Exactly solvable pieces for the spin-3/2 Heisenberg model on the stacked checkerboard lattice, J = (1, 1, 1)

Spins 3/2 sit on the infinite stacked checkerboard lattice (identical layers directly above each other). Its 3D cell has two sites (A1, A2), and A2(1,0,0) is A2 shifted by (1,0,0) cells. Each cell's eight bonds form three symmetry classes:
class 1, J₁ = 1: A1–A2, A1–A2(1,0,0), A1–A2(0,1,0), A1–A2(1,1,0) (in a layer, making sheets)
class 2, J₂ = 1: A1–A1(0,1,0), A2–A2(1,0,0) (in a layer, making chains)
class 3, J₃ = 1: A1–A1(0,0,1), A2–A2(0,0,1) (between layers, making chains)
H = Σ J Sᵢ·Sⱼ counts each bond once, with ħ = 1. Bound the ground-state energy per site, e.

Decimal bounds are rounded outwards (lower ones down, upper ones up). Gaps and percentages come from the printed numbers.

Let cₖ be the mean of ⟨S·S⟩ over class k. The classes have 2, 1 and 1 bonds per site, so e = 2c₁ + c₂ + c₃. An operator inequality on a small piece, averaged over its symmetry copies, constrains c₁, c₂ and c₃ in any state. Minimizing e under such constraints gives a lower bound. A piece's sites are numbered as listed, and a sum of spins shares its letter with its quantum number.

Single bonds allow −15/4 ≤ c₁, c₂, c₃ ≤ 9/4, so e ≥ −15, with the optimum c = (−15/4, −15/4, −15/4).

Stars.
(a) On the eight-arm star {A1, A2, A1(0,1,0), A1(0,−1,0), A1(0,0,1), A1(0,0,−1), A2(1,0,0), A2(0,1,0), A2(1,1,0)}, K = S₂+…+S₉ and T = S₁+K give S₁·K = (1/2)T(T+1) − (1/2)K(K+1) − 15/8, with minimum −39/2 at (K, T) = (12, 21/2) (next −18 at (11, 19/2), then −33/2 at (10, 17/2)). Its bonds 1–2, 1–7, 1–8, 1–9 (class 1), 1–3, 1–4 (class 2) and 1–5, 1–6 (class 3) give 4c₁ + 2c₂ + 2c₃ ≥ −39/2, which the last optimum's −30 violates.
By (a), e = (1/2)(4c₁ + 2c₂ + 2c₃) ≥ −39/4, now at c = (−21/8, −9/4, −9/4).

Simplices.
(b) On the tetrahedron {A1, A2, A1(0,−1,0), A2(1,0,0)}, T = S₁+S₂+S₃+S₄ gives S₁·S₂ + S₁·S₃ + S₁·S₄ + S₂·S₃ + S₂·S₄ + S₃·S₄ = (1/2)T(T+1) − 15/2, with minimum −15/2 at T = 0 (next −13/2 at 1, then −9/2 at 2). Its bonds 1–2, 1–4, 2–3, 3–4 (class 1) and 1–3, 2–4 (class 2) give 4c₁ + 2c₂ ≥ −15/2, which the last optimum's −15 violates.
The new optimum also rests on a piece of an earlier kind.
(c) On the two-arm star {A1, A1(0,0,1), A1(0,0,−1)}, K = S₂+S₃ and T = S₁+K give S₁·K = (1/2)T(T+1) − (1/2)K(K+1) − 15/8, with minimum −6 at (K, T) = (3, 3/2) (next −9/2 at (2, 1/2), then −7/2 at (3, 5/2)). Its two bonds of class 3 give 2c₃ ≥ −6, which the last optimum's −9/2 satisfies.
By (c) and (b), e = (1/2)(2c₃) + (1/2)(4c₁ + 2c₂) ≥ −3 − 15/4 = −27/4, now at c = (−9/4, 3/4, −3).

Complete multipartite pieces.
(d) On the square {A1, A2, A1(0,−1,0), A2(1,0,0)} (opposite corners first), K = S₁+S₂, L = S₃+S₄ and T = K+L give K·L = (1/2)T(T+1) − (1/2)L(L+1) − (1/2)K(K+1), with minimum −12 at (K, L, T) = (3, 3, 0) (next −11 at (3, 3, 1)). Its bonds 1–4, 2–3 (class 1) and 1–3, 2–4 (class 2) give 2c₁ + 2c₂ ≥ −12, which the last optimum's −3 satisfies.
They gain nothing, as c = (−9/4, 3/4, −3) still satisfies all 4 inequalities kept for these pieces. The others aren't listed here.

Pieces with weighted inner bonds.
(e) On the 9-site piece {A1, A1(0,0,1), A1(0,0,−1), A2, A1(0,−1,0), A2(1,0,0), A1(0,1,0), A2(0,1,0), A2(1,1,0)}, K = S₄+S₅+S₆, L = S₇+S₈+S₉, M = S₂+S₃+K+L and T = S₁+M give 5S₁·M + 3(S₇·S₈ + S₇·S₉ + S₈·S₉) + 3(S₄·S₅ + S₄·S₆ + S₅·S₆) = (5/2)T(T+1) − (5/2)M(M+1) + (3/2)L(L+1) + (3/2)K(K+1) − 345/8, with minimum −75 at (K, L, M, T) = (3/2, 3/2, 6, 9/2), (3/2, 5/2, 7, 11/2) and (5/2, 5/2, 8, 13/2) (next −72), up to swapping like groups of sites. Its eight class-1, four class-2 and two class-3 bonds, counted with their weights, give 32c₁ + 16c₂ + 10c₃ ≥ −75, which the last optimum's −90 violates.
By (c) and (e), e = (3/16)(2c₃) + (1/16)(32c₁ + 16c₂ + 10c₃) ≥ −9/8 − 75/16 = −93/16, now at c = (−63/32, 9/8, −3).

Trial states give upper bounds.
Put A2 down and A1 up, reversing with each step along the third axis. Then 4 of 4, 0 of 2 and 2 of 2 bonds are antiparallel, so c = (−9/4, 9/4, −9/4) and e ≤ −9/2 = −4.5.
On each antiparallel bond, with i up and j down, now apply exp(−2iθ SˣᵢSʸⱼ), and write s = sin θ, u = cos θ. These gates commute, and a partner of spin S shortens a site's mean spin by u^(2S). Summing 2S over a site's partners gives m = 18. With g = uᵐ⁻¹, a gated bond's ⟨S·S⟩ is multiplied by gᵢgⱼ + s(gᵢ + gⱼ), and any other's by u^(2S) for each partner that its ends don't share:
  c₁ = −(9/4)u³⁴ − (9/2)su¹⁷
  c₂ = (9/4)u²⁴
  c₃ = −(9/4)u³⁴ − (9/2)su¹⁷
At s = 0.07, c ≈ (−2.37186, 2.12121, −2.37186) and e ≤ −4.9943.

Each row keeps the pieces above it, except in the last column. Gaps run from the exact fractions above to the −4.9943 of the gated state, relative to its magnitude.
pieces added | inequalities kept for these pieces (the strongest for each left side) | e ≥ | gap | e ≥ from these and single bonds
single bonds | 6 | −15.0000 | 200% | −15.0000
stars | 18 | −9.7500 | 95% | −9.7500
simplices | 1 | −6.7500 | 35% | −7.5000
complete multipartite pieces | 4 | −6.7500 | 35% | −12.0000
pieces with weighted inner bonds | 143 | −5.8125 | 16% | −6.0712
The last column also rests on:
  2c₁ + 2c₃ ≥ −12, from equal weights on the square {A1, A2(0,0,1), A2, A1(0,0,1)} (opposite corners first)
  7c₁ + 4c₂ + 8c₃ ≥ −153/4, from weights 4 (1–2, 1–3, 1–4, 1–5) and 3 (4–5) on the 5-site piece {A1, A1(0,0,1), A1(0,0,−1), A2, A1(0,−1,0)}
  8c₁ + 3c₂ + 8c₃ ≥ −153/4, from weights 4 (1–2, 1–3, 1–4, 1–5) and 3 (4–5) on the 5-site piece {A1, A1(0,0,1), A1(0,0,−1), A2, A2(1,0,0)}
  for simplices, e = c₃ + (1/2)(4c₁ + 2c₂) ≥ −15/4 − 15/4 = −15/2
  for complete multipartite pieces, e = (1/2)(2c₁ + 2c₂) + (1/2)(2c₁ + 2c₃) ≥ −6 − 6 = −12
  for pieces with weighted inner bonds, e = (6/137)(7c₁ + 4c₂ + 8c₃) + (3/137)(8c₁ + 3c₂ + 8c₃) + (13/274)(32c₁ + 16c₂ + 10c₃) ≥ −459/274 − 459/548 − 975/274 = −3327/548
Of the inequalities kept in all rows together, 158 aren't printed above, as no bound in the table needs them.

So −5.8125 ≤ e ≤ −4.9943. The gated state leaves slack 1.2563 in (c) and 9.3212 in (e). Multiplied by 3/16 and 1/16, that is 29% and 71% of the gap of 0.8182. With e ≤ −4.9943, single bonds and the lettered inequalities force −3.000 ≤ c₁ ≤ 0.878; −3.000 ≤ c₃ ≤ −1.244.

Varying J₃ alone also uses:
  32c₁ + 16c₂ ≥ −105/2, from weights 5 (1–2, 1–3, 1–4, 1–5, 1–6, 1–7) and 3 (2–3, 2–4, 3–4, 5–6, 5–7, 6–7) on the 7-site piece {A1, A2, A1(0,−1,0), A2(1,0,0), A1(0,1,0), A2(0,1,0), A2(1,1,0)}
The bound is then a broken line:
J₃ | optimal c | e ≥
0 to 5/8 | (−159/64, 27/16, −9/4) | −105/32 − (9/4)J₃
5/8 to 2 | (−63/32, 9/8, −3) | −45/16 − 3J₃